The form factor and inner probability of the relative motion of two trapped electrons, for l = 1

One particle moves in the 3D continuum with H = −½∇² + V, where V = 1/(4r) + r²/2. Its lowest state with angular momentum l = 1 is ψ, with energy E₀. Enclose the form factor F = ⟨sin(qr)/(qr)⟩ at q = 1 and the inner probability P that r < 1, using trial functions that are r exp(−κr) times a polynomial of n terms. Bounds are rounded outwards. Widths are taken from the printed bounds; other table entries, intermediate steps and diagnostics use unrounded values.

The bound τ is rounded up, except where it multiplies another number. The table's energies E are rounded up too.

Dropping the repulsion leaves an oscillator, so the second l = 1 level is at least β = 9/2.

Take the radial trial function φ = g = r exp(−8r/5). Averages over the density g²r² are [rᵏ] = (k + 4)!/(24×(16/5)ᵏ). Hφ = hg, with h = 69/(20r) − 32/25 + r²/2. So E = [h] = 69/25 − 32/25 + 375/256 = 18847/6400 ≈ 2.9448, and [h²] = 6348/625 − 4416/625 + 1024/625 + 345/64 − 15/4 + 65625/16384 ≈ 10.3757, which before rounding leaves the variance σ² ≈ 1.7036. By Temple and Eckart, φ's angle to ψ has tan θ ≤ τ = σ/(β − E) = 1.3052/1.5552 ≈ 0.8393.

Expanding ⟨ψ|A|φ⟩ about either state shows that their means differ by at most τ(Δ + Δ_ψ), where Δ and Δ_ψ are the standard deviations of A in φ and ψ. For A = sin(r)/(r), φ has ⟨A⟩ ≈ 0.6216 and ⟨A²⟩ ≈ 0.45394, so Δ = 0.2599. The gap limits ψ's spread: Aψ's excited part has the energy ½⟨A′²⟩, so Δ_ψ² ≤ ⟨A′²⟩/(2(β − E)) ≤ 0.2836², as |A′| ≤ 1/2. So ⟨A⟩ ≤ 0.6216 + 0.8393×(0.2599 + 0.2836) ≈ 1.078, and likewise ⟨A⟩ ≥ 0.165. Trivially, also ⟨A⟩ ≤ 1.

In φ, P = 1 − (11969/625) exp(−16/5) ≈ 0.2194 = sin²(0.4875). A projector's angle changes by at most θ ≤ 0.6983, so P lies in [0.000, 0.859].

Each row takes the round κ with the least τ, in a range set by a numerical estimate of ⟨r⟩, with round coefficients up to n = 2 and Ritz vectors beyond, all evaluated in exact rationals. The times leave out the search:
n | κ | ms | E | σ | τ | F in φ | in ψ | P in φ | in ψ
1 | 8/5 | 0.4 | 2.94485 | 1.31 | 0.840 | 0.6216 | [0.16, 1.00] | 0.2194 | [0.000, 0.859]
2 | 9/4 | 1 | 2.75995 | 0.611 | 0.352 | 0.6389 | [0.466, 0.812] | 0.1873 | [0.012, 0.500]
3 | 8/3 | 2 | 2.72219 | 0.443 | 0.250 | 0.6243 | [0.504, 0.745] | 0.1502 | [0.023, 0.359]
4 | 10/3 | 2 | 2.69462 | 0.222 | 0.123 | 0.6336 | [0.576, 0.691] | 0.1391 | [0.066, 0.234]
6 | 10/3 | 3 | 2.68624 | 0.0609 | 0.0336 | 0.6374 | [0.622, 0.653] | 0.1364 | [0.114, 0.161]
8 | 10/3 | 4 | 2.68591 | 0.0186 | 0.0103 | 0.6376 | [0.6329, 0.6423] | 0.1366 | [0.129, 0.144]
12 | 7/2 | 7 | 2.68589 | 0.00143 | 0.000787 | 0.63763 | [0.63727, 0.63799] | 0.1366 | [0.1360, 0.1372]

The last intervals are 0.11% and 0.88% of their middles wide. Finite differences (uncertified) give F = 0.6376 and P = 0.1366, and the rest of the spectrum from 4.67, so β keeps 91% of the gap. The worked φ's true tan θ is 0.24, against 0.84. For F, the true Δ_ψ is 0.189, against the last row's bound of 0.263.